A donor in a prolate valley and a magnetic field

The masses along x, y and z are 1, 1 and 10. In effective atomic units H = ½(p_x + A_x)² + ½(p_y + A_y)² + 0.05p_z² − 1/r, with A = 0.025(−y, x, 0) for a field B = 0.05. Enclose E, the lowest level with L_z = m = −1 and even parity under z → −z, in the 3D continuum.

Bounds are rounded outwards (lower ones down, upper ones up). Gaps and percentages come from the printed numbers.

Without the attraction the spectrum starts at E₀ = 0.025, the lowest Landau level.

Lowering every inverse mass to 0.1 and dropping the harmonic term leaves a Coulomb level with n = 2, so E ≥ −1/(2·0.1·2²) − 0.025 ≥ −1.2750. The kinetic energy contains 0.05(p_x² + p_y² + p_z²) and 0.45(p_x² + p_y²). Each can take part of the charge, as a Coulomb problem in 3 and 2 dimensions with n ≥ 2 and 3/2. Shares in the ratio 0.4 : 2.025 give E ≥ −1/4.85 − 0.025 ≥ −0.2312. From above, the trial function r e^(−λr) with nℓ = 2p has ⟨H⟩ = 0.41λ² − 0.5λ − 0.025 + 0.001875/λ², and λ = 0.63 gives E ≤ −0.1725.

To prove E ≥ ε, show that H − ε has no negative eigenvalue. For a share t of the kinetic energy, write H − ε = [t(p² + λ²)/2 − 1/r] + W. The bracket is diagonal in the Sturmians, which are Coulomb functions with the common exponent λ and ⟨1/r⟩ = 1. Its entries are tλn − 1, with n = radial nodes + ℓ + 1, so only the first few are negative. W is a sum of squares ‖Xψ‖². Projecting each Xψ on a few Sturmians can only lower it, and leaves a finite matrix (Bazley–Fox).

Take t = 0.1, λ = 2.9 and ε = −0.4006, so that W = 0.45|p_x − ip_y − 0.025i(x − iy)|² + 0.00003125(x² + y²) + 0.0001 in this sector, where |X|² means X†X. Drop the last term, which is positive. Let c₁ to c₈ be ψ's coefficients on (nℓ) = 2p, 3p, 4p, 4f, 5p, 5f, 6p, 6f. The bracket is nonnegative on all others, and on these it gives
  −0.42c₁² − 0.13c₂² + 0.16c₃² + 0.16c₄² + 0.45c₅² + 0.45c₆² + 0.74c₇² + 0.74c₈².
Projected on n ≤ 4, the term in |p_x − ip_y − 0.025i(x − iy)|² adds
  1.958(c₁ + 0.3887c₂ − 0.3186c₃ + 0.3932c₄ − 0.1739c₅ + 0.1399c₆ + 0.001340c₇ − 8.771e-4 c₈)²
  + 1.895(c₂ + 0.02389c₃ − 0.005868c₄ − 0.4688c₅ + 0.3773c₆ + 0.003571c₇ − 0.002337c₈)².
The term in x² + y² adds
  1.538e-5(c₁ − (3/2)c₂ + (3√10/10)c₃ − (2√15/15)c₄ − (√5/10)c₅ + (√30/30)c₆)²
  + 2.691e-5(c₂ − (3√10/5)c₃ + (8√15/105)c₄ + 1.342c₅ − 0.5738c₆ − 0.3381c₇ + 0.2213c₈)²
  + 1.409e-5(c₃ − 1.607c₅ + 0.6803c₇)²
  + 1.611e-5(c₄ − (29√2/44)c₆ + (3/11)c₈)²
  + 2.038e-6(c₅ − 0.7559c₇)²
  + 9.435e-6(c₆ − 0.4714c₈)².
The sum has the diagonal 1.54, 2.06, 0.360, 0.463, 0.926, 0.758, 0.740, 0.740. Eliminating c₈ down to c₁ gives the pivots 0.740, 0.740, 0.758, 0.732, 0.441, 0.229, 0.639, 0.024. With no negative pivots, E ≥ −0.4006.

Now every square is projected on n ≤ N + 1 and ℓ ≤ max ℓ + 1. The upper bound is Rayleigh–Ritz's on n ≤ N, with its own λ, and both are checked in interval arithmetic.
N | max ℓ | functions | λ | t | lower | upper | gap/binding | seconds, given λ
2 | 1 | 1 | 3.5 | 0.095 | −0.57 | −0.172 | 1.8 | 0.05
3 | 2 | 2 | 2.8 | 0.099 | −0.40 | −0.172 | 1.0 | 0.05
4 | 3 | 4 | 2.2 | 0.099 | −0.251 | −0.1883 | 0.29 | 0.05
6 | 5 | 9 | 2.2 | 0.093 | −0.206 | −0.1925 | 0.062 | 0.05
8 | 7 | 16 | 1.5 | 0.099 | −0.1957 | −0.19369 | 0.0092 | 0.05
11 | 10 | 30 | 2 | 0.099 | −0.194222 | −0.194036 | 8.5e-4 | 0.07
15 | 14 | 56 | 2 | 0.099 | −0.1941307 | −0.1941183 | 5.7e-5 | 0.07
21 | 18 | 108 | 2.5 | 0.069 | −0.19412532 | −0.19412476 | 2.6e-6 | 0.08
29 | 22 | 198 | 3 | 0.048 | −0.194125015 | −0.194124979 | 1.6e-7 | 0.1
The binding energy obeys 0.219124979 ≤ E₀ − E ≤ 0.219125015, and relative gaps use its lower end. The earlier lower bounds fall short of the best upper one by 493% (heaviest mass), 17% (split charge) and 94% (the worked projection).

At N = 15 and ε = −0.1941307, W = 0.4505|p_x − ip_y − 0.025i(x − iy)|² + 0.0000309375(x² + y²) + 0.0005p_z² + 0.0161807. Without the term in |p_x − ip_y − 0.025i(x − iy)|², the bound is −1.3; without x² + y², the bound is −0.19458; without p_z², the bound is −0.19431.

Keeping only the lowest angular momenta, at N = 15 and the same λ, with t searched afresh:
max ℓ | its weight in ψ at N = 29 (uncertified) | lower | upper
1 | 0.8347 | none found | −0.172
3 | 0.1370 | −0.227 | −0.1886
5 | 0.0234 | −0.1961 | −0.1927
7 | 0.0040 | −0.19441 | −0.19381
9 | 7.1e-4 | −0.194175 | −0.194054

The best Ritz function's moments (uncertified), with the first trial's in brackets, are ⟨1/r⟩ ≈ 0.356 (0.315), ⟨x² + y²⟩ ≈ 14.4 (15.1), ⟨z²⟩ ≈ 0.800 (3.78), ⟨p_x² + p_y²⟩ ≈ 0.331 (0.318) and ⟨p_z²⟩ ≈ 0.343 (0.0794).

Other levels, bounded the same way:
sector | level | lower | upper | level − E ≥ | ≤
m = 0, even in z | 1 | −0.92212 | −0.92209 | −0.72800 | −0.72796
m = 0, odd in z | 1 | −0.39455 | −0.39453 | −0.20043 | −0.20040
m = −1, odd in z | 1 | −0.13490 | −0.13489 | 0.05922 | 0.05924

Varying B:
B | E₀ | binding at least | at most
0.015 | 0.0075 | 0.18833 | 0.18835
0.035 | 0.0175 | 0.20645 | 0.20646
0.05 | 0.025 | 0.21912 | 0.21913
0.07 | 0.035 | 0.23494 | 0.23495